Three bosons on a ring with a barrier

Three bosons (ħ = m = 1) move in the continuum on a ring of circumference 8, with −4 ≤ x ≤ 4, in the potential v(x) = 2χ[−0.5, 0.5], where χ is 1 on its interval and 0 elsewhere. They have the softened dipolar repulsion w(r) = 1/(r² + 0.5625)^(3/2) along the chord r = (8/π)|sin(πΔx/8)|. E is the lowest level without flux. What does a flux Φ of half a quantum do?

Bounds, including those on w and one-particle levels, are rounded outwards (lower ones down, upper ones up). Tabulated gaps come from the printed numbers.

The lowest one-particle levels are:
Φ | orbital | free wavenumber | energy to first order in v | certified at least
0 | 1 | 0 | 0 + 0.250 | 0.071
0 | 2, 3 | ±(1/4)π | 0.308 + 0.250 ± 0.225 | 0.327, 0.629
0 | 4, 5 | ±(1/2)π | 1.234 + 0.250 ± 0.159 | 1.305, 1.693
½ | 1, 2 | ±(1/8)π | 0.077 + 0.250 ± 0.244 | 0.081, 0.283
Dropping w gives E ≥ 3 × 0.071 = 0.213, and w ≥ w(8/π) ≥ 0.053 for each of three pairs raises that to 0.372.

A preliminary trial state gives E ≤ 1.26. Bazley's inequality w ≥ P[P(w + c)⁻¹P]⁻¹P − c holds for any projection P and shift c > 0. If P keeps the orbital products with energy under the cutoff 1.26 + 3c, all others stay at or above 1.26, and a finite matrix gives the bound. Projected singly, the pairs in the orbitals (1,1,1), even or odd under exchange, would trade means for harmonic means:
pair | number | ⟨w⟩ | 1/⟨1/(w + 0.1)⟩ − 0.1
(1,1) even | 3 | 0.614 | 0.217
First order is about 0.213 + 3 × 0.614 ≈ 2.055. The cutoff 1.56 keeps nine states and gives 1.061. The best trial state's main configurations in the first eight orbitals have these uncertified weights.
orbitals | energy | in that matrix's lowest state | in the best trial state
(1,1,1) | 3 × 0.071 = 0.213 | 0.6753 | 0.5539
(1,1,3) | 2 × 0.071 + 0.629 = 0.771 | 0.1114 | 0.1875
(1,2,2) | 0.071 + 2 × 0.327 = 0.725 | 0.1911 | 0.1734
(2,3,4) | 0.327 + 0.629 + 1.305 = 2.261 | left out | 0.0183
(3,3,3) | 3 × 0.629 = 1.887 | left out | 0.0160
(2,2,5) | 2 × 0.327 + 1.693 = 2.347 | left out | 0.0130
(1,3,3) | 0.071 + 2 × 0.629 = 1.329 | 0.0141 | 0.0095
all others | – | 0.0081 | 0.0284

Rayleigh–Ritz gives upper bounds, and gaps are relative to w's effect, 1.04.
c | cutoff | states | lower | upper | gap | time
0.1 | 1.56 | 9 | 1.06 | 1.42 | 35% | 20 ms
0.5 | 2.76 | 22 | 1.206 | 1.281 | 7.2% | 20 ms
1.5 | 5.76 | 64 | 1.244 | 1.257 | 1.3% | 30 ms
3 | 10.26 | 156 | 1.2508 | 1.2530 | 0.21% | 40 ms
7 | 22.26 | 489 | 1.25215 | 1.25229 | 0.013% | 0.10 s
15 | 46.26 | 1421 | 1.252222 | 1.252260 | 0.0037% | 1.1 s
So 1.252222 ≤ E ≤ 1.252260. Even without w, the enclosures of the orbital energies would leave a gap of 1.2×10⁻⁵. The trial state has ⟨Σw⟩ ≈ 0.678 and largest natural occupations 2.356, 0.414, 0.181, 0.032.

The same method encloses the other state.
state | bound without w | main orbitals and weight | lower | upper | minus E
lowest level at Φ = ½ | 0.243 | (1,1,1), 46% | 1.325215 | 1.325242 | [0.072955, 0.073020]
The flux raises the ground state by between 0.072955 and 0.073020.

Other repulsions give:
w | ground state at Φ = 0 | at Φ = ½ | shift
0.1/(r² + 0.5625)^(3/2) | [0.38168, 0.38172] | [0.42442, 0.42444] | [0.04270, 0.04276]
0.25/(r² + 0.5625)^(3/2) | [0.58658, 0.58666] | [0.64169, 0.64175] | [0.05503, 0.05517]
0.5/(r² + 0.5625)^(3/2) | [0.85451, 0.85465] | [0.92105, 0.92117] | [0.06640, 0.06666]
1.5/(r² + 0.5625)^(3/2) | [1.55437, 1.55447] | [1.62631, 1.62639] | [0.07184, 0.07202]